An exciton in a spherical nanocrystal with an ionized acceptor

An electron (1) and a hole (2) have the mass ratio m₂/m₁ = 3. In excitonic units, without image forces, H = −0.375∇₁² − 0.125∇₂² + 1/r₁ − 1/r₂ − 1/r₁₂, in the continuum ball r < 1.5, with ψ = 0 at its wall. Enclose E, the lowest L = 0 level.

Bounds are rounded outwards (lower ones, floors and orbital energies down, and upper ones and Ritz values up). Gaps and differences come from the printed numbers.

With T₁ and T₂ the kinetic terms, 0.6T₁ + 0.03T₂ − 1/r₁₂ is hydrogen-like with 1/μ = 0.4575, so it's at least −μ/2 ≥ −1.093. The rest, with 0.4T₁ and 0.97T₂, has independent particles. Their orbitals, bounded by local energies and named as in hydrogen, put floors under the first levels. The last column is an estimate from above, from the largest basis below.
level | orbitals | their energies | floor | Ritz value
1 | 1s 1s | 2.052, −2.060 | −1.101 | −0.292
2 | 1s 2s | 2.052, −0.011 | 0.948 | 1.907
3 | 2p 2p | 2.523, −0.261 | 1.169 | 3.077
4 | 2s 1s | 4.524, −2.060 | 1.371 | 4.359
5 | 3d 3d | 3.281, 0.664 | 2.852 | 4.829
Given a floor ρ under level 2, Temple's inequality is E ≥ ⟨H⟩ − variance/(ρ − ⟨H⟩) for ⟨H⟩ < ρ. Lehmann's method optimizes it, and can use any later floor that exceeds the previous level's Ritz value, as at level 2.

Let x₁, x₂ and x₁₂ be the distances in units of the radius. Trial functions are (1 − x₁)(1 − x₂) times a polynomial Q in them.
Q = 1 has, in the unit ball, ⟨−½∇₁²⟩ = 5, ⟨−½∇₂²⟩ = 5, ⟨1/x₁⟩ = 5/2, ⟨1/x₂⟩ = 5/2 and ⟨1/x₁₂⟩ = 25/14. In H these count 1/3, 1/9, 2/3, −2/3 and −2/3 times. So ⟨H⟩ ≈ 1.6667 + 0.5556 + 1.6667 − 1.6667 − 1.1905, and E ≤ 1.032. That is above the floor 0.948, so Temple's bound is void.
Q = −3 − x₁ + 3x₂ + x₁₂ has ⟨−½∇₁²⟩ = 15741/3067, ⟨−½∇₂²⟩ = 26103/3067, ⟨1/x₁⟩ = 7342/3067, ⟨1/x₂⟩ = 11410/3067 and ⟨1/x₁₂⟩ = 6850/3067. So ⟨H⟩ ≈ 1.7108 + 0.9457 + 1.5959 − 2.4802 − 1.4890, and E ≤ 0.284. With variance 4.479, Temple subtracts 4.479/0.6648: E ≥ −6.46, which is weaker than level 1's floor.
Q = −5 − 3x₁ + 12x₂ + 2x₁₂ + x₁² + 2x₁x₂ − 8x₂² + x₁x₁₂ − x₂x₁₂ − x₁₂² has ⟨−½∇₁²⟩ ≈ 5.05736, ⟨−½∇₂²⟩ ≈ 13.5893, ⟨1/x₁⟩ ≈ 2.44436, ⟨1/x₂⟩ ≈ 5.03544 and ⟨1/x₁₂⟩ ≈ 2.35911. So ⟨H⟩ ≈ 1.6858 + 1.5099 + 1.6296 − 3.3570 − 1.5727, and E ≤ −0.104. With variance 3.001, Temple subtracts 3.001/1.052: E ≥ −2.96, which is weaker than level 1's floor.

All Q up to a given degree, with gaps relative to ⟨1/r₁₂⟩ ≈ 1.58:
degree | functions | level whose floor is used | Lehmann lower | Ritz upper | relative gap | seconds, given the integrals
0 | 1 | – | no bound | 1.032 | – | 0.003
1 | 4 | 2 | −5.6 | 0.28 | 3.7 | 0.006
2 | 10 | 2 | −2.1 | −0.12 | 1.3 | 0.007
3 | 20 | 2 | −0.96 | −0.263 | 0.44 | 0.007
4 | 35 | 2 | −0.41 | −0.2896 | 0.076 | 0.008
5 | 56 | 2 | −0.306 | −0.29265 | 0.0084 | 0.009
7 | 120 | 2 | −0.29321 | −0.292918 | 1.8e-4 | 0.01
9 | 220 | 2 | −0.292963 | −0.292921 | 2.7e-5 | 0.04
The first of these printed bounds to beat the floor −1.101 is at degree 3.

At degree 5, keeping only some powers of x₁₂, with the best Ritz value standing for E:
powers | functions | Lehmann | Ritz | E − Lehmann | Ritz − E
0 only | 21 | −0.77 | −0.233 | 0.48 | 0.060
0, 2, 4 | 34 | −0.71 | −0.277 | 0.42 | 0.016
0, 1 | 36 | −0.41 | −0.2883 | 0.12 | 0.0046

The best function's kinetic energies are 1.700 and 2.142, and the central charge contributes 1.552 and −4.102 (uncertified). As the radius varies:
radius | lower | upper
0.9 | 2.97396 | 2.97397
1.2 | 0.71901 | 0.71903
1.5 | −0.29297 | −0.29292
1.8 | −0.83011 | −0.83001
So E changes sign between 1.2 and 1.5.